O(8) quantum rotors on the face-centred cubic lattice

Each site of the infinite face-centred cubic lattice has a unit vector n with 8 components, whose squared angular momentum L² has levels l(l + 6). A site has 12 neighbours.
H = ½ Σ L_i² − 5 Σ_⟨ij⟩ n_i·n_j.
Bound the ground-state energy per site, e.

Bounds are rounded outwards (lower ones down, upper ones up). Gaps come from the printed bounds.

Write the coupling as −30n·γn, where the matrix γ has 1/12 on bonds. Then −1 ≤ γ ≤ 1, and dropping L² gives e ≥ −30. Next give each bond the share |γ_ij| of its ends' kinetic energy. Its ground state is rotation invariant, and there it is |γ_ij| times the pendulum L² − 60 cos θ, with cos θ = n_i·n_j, which is tridiagonal on the zonal harmonics C_l, since cos θ C_l = ((l + 6)C_(l+1) + l C_(l−1))/(2l + 6). Its off-diagonal entries are negative, so putting any positive numbers in place of the C_l bounds it by the least ratio of a row's value to its C_l. Successive ratios C_l/C_(l−1) = 0.495, 0.411, 0.344, 0.291, 0.248, 0.219, 0.257, 1, 1, … give at least −29.74. The shares add up to ½ per site, so e ≥ −14.870.

Completing a square gives L_i² ≥ div F_i − F_i² for any tangent field F_i. For a matrix B = b(γ), let F_i be the part of (Bn)_i tangent to the sphere, and s = n_i·(Bn)_i. Then L_i² ≥ 7(B_ii − s) + s² − (Bn)_i², and s² − 7s ≥ −49/4. What is left of H is a quadratic form in unit vectors, which its extreme eigenvalue bounds, so
e ≥ (7/2) tr b − 49/8 − ½ max(b² + 60γ),
with the trace taken per site and the maximum over −1 ≤ γ ≤ 1. Closed walks give tr γ² = 12/12² = 1/12, tr γ³ = 48/12³ = 1/36, tr γ⁴ = 540/12⁴, tr γ⁵ = 4320/12⁵ and tr γ⁶ = 42240/12⁶, while tr γ = 0.
b = 6.62 − 4.53γ has tr b = 6.62 and b² + 60γ = 43.8244 + 0.0228γ + 20.5209γ² ≤ 64.369, so e ≥ −15.140.
b = 7.74 − 4.24γ − 3.08γ² has tr b ≈ 7.48333 and b² + 60γ = 59.9076 − 5.6352γ − 29.7008γ² + 26.1184γ³ + 9.4864γ⁴ ≤ 60.177, so e ≥ −10.022.
b = 7.75 − 3.95γ − 2.12γ² − 1.37γ³ has tr b ≈ 7.53528 and b² + 60γ = 60.0625 − 1.225γ − 17.2575γ² − 4.487γ³ + 15.3174γ⁴ + 5.8088γ⁵ + 1.8769γ⁶ ≤ 60.097, so e ≥ −9.801.
The spherical model's b = √(60 − 60γ) has tr b ≥ 7.6321 by Gauss quadrature, so e ≥ −9.413, which is the spin-wave energy less 49/8.

From above, independent rotors with |ψ|² = exp(κ cos θ) have ⟨cos θ⟩ = m(κ) = I₄(κ)/I₃(κ) and energy (7/8)κm − 30m². At κ = 12, m = 0.7410 and e ≤ −8.691. If |ψ|² is the distribution of the directions of correlated Gaussian vectors, the bound is only −7.702.

The table collects the lower bounds, by the degree of b. Gaps to −8.691 are relative to the best trial state's |e|, 8.691.
method | e ≥ | gap | seconds
single bonds | −14.870 | 71% | –
degree 1 | −15.140 | 74% | 0.005
degree 2 | −10.022 | 15% | 0.01
degree 3 | −9.801 | 13% | 0.009
degree 5 | −9.495 | 9.3% | 0.02
degree 8 | −9.427 | 8.5% | 0.1
square root | −9.413 | 8.3% | 0.1
So −9.413 ≤ e ≤ −8.691. Second-order perturbation theory gives −(6 × 25)/56 ≈ −2.679, above a trial state. Spin waves give −30 + 7/2 × 7.632 ≈ −3.29, above a trial state.

With the coupling scaled, and the better lower bound's gap relative to the size of the upper bound:
factor | e ≥ (bonds) | e ≥ (square root) | e ≤ | state | gap
1/8 | −0.4807 | −0.0540 | −0.0406 | Gaussian | 33%
1/4 | −1.716 | −0.269 | −0.186 | Gaussian | 45%
1/2 | −5.41 | −2.24 | −1.71 | product | 31%
2 | −36.98 | −28.35 | −27.41 | product | 3.4%
4 | −85.86 | −72.70 | −71.51 | product | 1.7%
16 | −407.76 | −379.28 | −377.26 | product | 0.54%